Quantum Max Cut on a fan of 3 triangles

On 5 qubits, hᵢⱼ = (1 − SWAPᵢⱼ)/2 projects on a singlet. Bound the top eigenvalue λ of Σ hᵢⱼ over the 7 edges 1–2, 1–5, 2–3, 2–5, 3–4, 3–5, 4–5.

Bounds are rounded outwards (lower ones down, upper ones up). Percentages come from the printed bounds, and the share of λ that the matching achieves is rounded down.

Any state's score bounds λ from below. A maximum cut, {1,3,5} | {2,4}, misses 1–5, 3–5, and scores 5/2 as a product state. Singlets on the matching 1–5, 3–4 leave 1/4 on the other edges, and score 2 + 5/4 = 3.25.

From above, a star of d edges has Σh ≤ (d+1)/2, so the positive parts of 2⟨h⟩ − 1 form a fractional matching. Its dual, yᵢ + yⱼ ≥ 1 with y = 1/2 on every vertex, gives λ ≤ (7 + 2.5)/2 = 4.75.

Squares of Hermitian operators are nonnegative, and expand by h² = h and {hᵢⱼ, hᵢₖ} = (hᵢⱼ + hᵢₖ − hⱼₖ)/2. Images are under (1 4)(2 3).
  (4 − 2h₁₂ − 3h₂₃ − h₂₅)² = 16 − 8h₁₂ − 10.5h₂₃ − 4.5h₂₅ − 3h₁₃ − h₁₅ − 1.5h₃₅, weight 3, 2 images
  (9 − 4h₁₂ − 7h₂₃ − 3h₂₅)² = 81 − 36h₁₂ − 52.5h₂₃ − 28.5h₂₅ − 14h₁₃ − 6h₁₅ − 10.5h₃₅, weight 2, 2 images
  (3 − 2(h₁₅ + h₄₅))² = 9 − 6(h₁₅ + h₄₅) − 2h₁₄, weight 13
  (3 − 2(h₁₂ + h₁₅ + h₂₅))² = 9 − 6(h₁₂ + h₁₅ + h₂₅), weight 30, 2 images
The weighted sum is ≥ 0, with constant 2×3×16 + 2×2×81 + 13×9 + 2×30×9 = 1077. Dropping non-edges, each coefficient of −h should reach 276:
  1–2, 3–4: 3×8 + 2×36 + 30×6 = 276
  1–5, 4–5: 3×1 + 2×6 + 13×6 + 30×6 = 273, short by 3 each
  2–3: 2×3×10.5 + 2×2×52.5 = 273, short by 3
  2–5, 3–5: 3×4.5 + 3×1.5 + 2×28.5 + 2×10.5 + 30×6 = 276
Since h ≤ 1, λ ≤ (1077 + 9)/276 < 3.9348.

Diagonalization certifies 3.70710 ≤ λ ≤ 3.70711. Measured from the lower end, the stars are 28% off and these squares 6.1%. At level k of a hierarchy, a semidefinite program finds the best sum of squares of degree-k polynomials in Paulis or swaps:
  Pauli level 1 (6 moments): λ ≤ 4.6484, 25% off
  swap level 1 (15 moments): λ ≤ 3.7341, 0.73% off
  Pauli level 2 (15 moments): λ ≤ 3.7105, 0.092% off
  swap level 2 (15 moments): λ ≤ 3.70711, <0.001% off

Uncertified ⟨h⟩ at swap level 1 (in brackets, the top eigenstate), for one edge of each symmetry class: 0.48 (0.43) on 1–2, 0.66 (0.68) on 1–5, 0.83 (0.85) on 2–3, 0.31 (0.32) on 2–5. The relaxation puts 4.072 on the 10 pairs within {1…5}, where a total spin ≥ 1/2 allows (5 − 1)(5 + 3)/8 = 4. That constraint alone gives 3.70711, closing over 99% of the gap.

Total spin 5/2 scores 0. For each lower total spin S, the top eigenvalue, and its bound from swap level 1 with ⟨hS²⟩ = S(S+1)⟨h⟩ imposed:
  S = 3/2, irrep [4,1], dimension 5 − 1 = 4: 2.5; bound 2.501
  S = 1/2, irrep [3,2], dimension 10 − 5 = 5: x/2 ≈ 3.707, where x² − 12x + 34 = 0; bound 3.708
Only S = 1/2 has a bound reaching λ.

By the printed squares alone, the matching achieves 3.25/3.9348 ≥ 82.5% of λ.